SiH₃ torsion in germylsilane: the A–E splitting

The SiH₃ group of germylsilane (SMILES [SiH3][GeH3]) turns about its Si–Ge bond. In cm⁻¹, on 2π-periodic functions,

H = −5.51 d²/dφ² + V, V = 330(1 − cos 3φ)/2.

V was fitted to MP2/def2-TZVPP energies along a relaxed scan, and F = 5.51 comes from the reduced moment of inertia; the rounded numbers define H.

H mixes the waves exp(imφ) only within a class of m modulo 3. Let E_A and E_E be the lowest levels for m ≡ 0 and m ≡ 1, and bound δ = E_E − E_A. All claims are about this model, not about experiment.

Bounds, including derived ones, are rounded outwards (lower ones down, upper ones up). Widths, ratios and the difference of two Ritz values come from the printed numbers.

With c = cos 3φ, V = 165 − 165c ≥ 0. The positive function exp(bc) has local energy Hψ/ψ = V + 49.59(bc − b²(1 − c²)). At b = 1.16 that is 98.2717 − 107.4756c + 66.7283c², least at c = 0.805, so by Barta's inequality both levels are at least 54.99.

In plane waves the diagonal is 5.51m² + 165, and m is coupled to m ± 3 by −82.5. For E_E keep the 3 waves m = −2, 1, 4, whose diagonal entries are 187.04, 170.51, 253.16. The lowest eigenvector of this block is about (0.550, 0.760, 0.348), and gives E_E ≤ 73.1.

Since V ≥ 0 and E_E ≤ 73.1, on the omitted waves H − E_E is at least the diagonal matrix 5.51m² − 73.1, which is 64.65 at m = −5 and 196.89 at m = 7, and larger beyond. Eliminating them (a Schur complement) therefore takes at most Σₘ H_am H_mb/(5.51m² − 73.1) from the block, as a matrix in a and b. The corners lose 82.5²/64.65 = 105.28 at m = −2 and 82.5²/196.89 = 34.569 at m = 4. With 21.9 subtracted from its diagonal, the lowered block has the positive pivots 59.86, 34.91, 1.7. So E_E ≥ 21.9.

Keeping more waves of least |m| in each class gives:

waves | E_A | E_E | δ | width/final δ | time
1 | ≤ 165.0 | ≤ 170.6 | no bound | – | 1 ms
3 | [46.4, 70.6] | [21.9, 73.1] | [−49, 27] | 2600 | 7 ms
5 | [60.48, 61.09] | [60.2, 61.5] | [−0.9, 1.1] | 68 | 20 ms
7 | [60.6632, 60.6706] | [60.690, 60.709] | [0.019, 0.046] | 0.91 | 30 ms
9 | [60.664578, 60.664619] | [60.69409, 60.69423] | [0.02947, 0.02966] | 0.0064 | 50 ms
11 | [60.66458373, 60.66458384] | [60.69411674, 60.69411716] | [0.02953290, 0.02953343] | 1.8×10⁻⁵ | 70 ms

With 1 wave the omitted floor, 49.59 at |m| = 3, is not above the rounded upper bound 165, so E_A has no Schur bound. Barta's bound misses E_A by 5.7, or 190 times δ, and the Schur bound overtakes it with 5 waves. The two levels' brackets separate with 7 waves. The difference of two Ritz values is no bound: with 5 waves it is 0.41. For germylsilane the splitting is 885.37 to 885.39 MHz, 0.00536 of the free rotor's value 5.51 cm⁻¹.

Changing one thing at a time:

change | waves | E_A | δ | lower end/0.02953290
SiD₃ (F = 4.1) | 13 | [52.753, 52.754] | [0.005380, 0.005381] | 0.182
SiT₃ (F = 3.62) | 13 | [49.715, 49.716] | [0.002431, 0.002432] | 0.0823
coefficient 330 lowered to 280 | 11 | [55.581, 55.582] | [0.05834, 0.05835] | 1.98
coefficient 330 raised to 380 | 13 | [65.363, 65.364] | [0.01555, 0.01556] | 0.527

Here H is Mathieu's operator with q = 330/49.59 ≈ 6.65457. The deep-well formula 297.54·√(2/π)·q^(3/4)·exp(−4√q) gives 0.03247, which is 1.10 times the certified 0.02953290.

Gaps and ratios use the printed bounds unless stated. Intermediate decimals and uncertified values are each rounded from full precision. The final splitting is the row with 11 waves.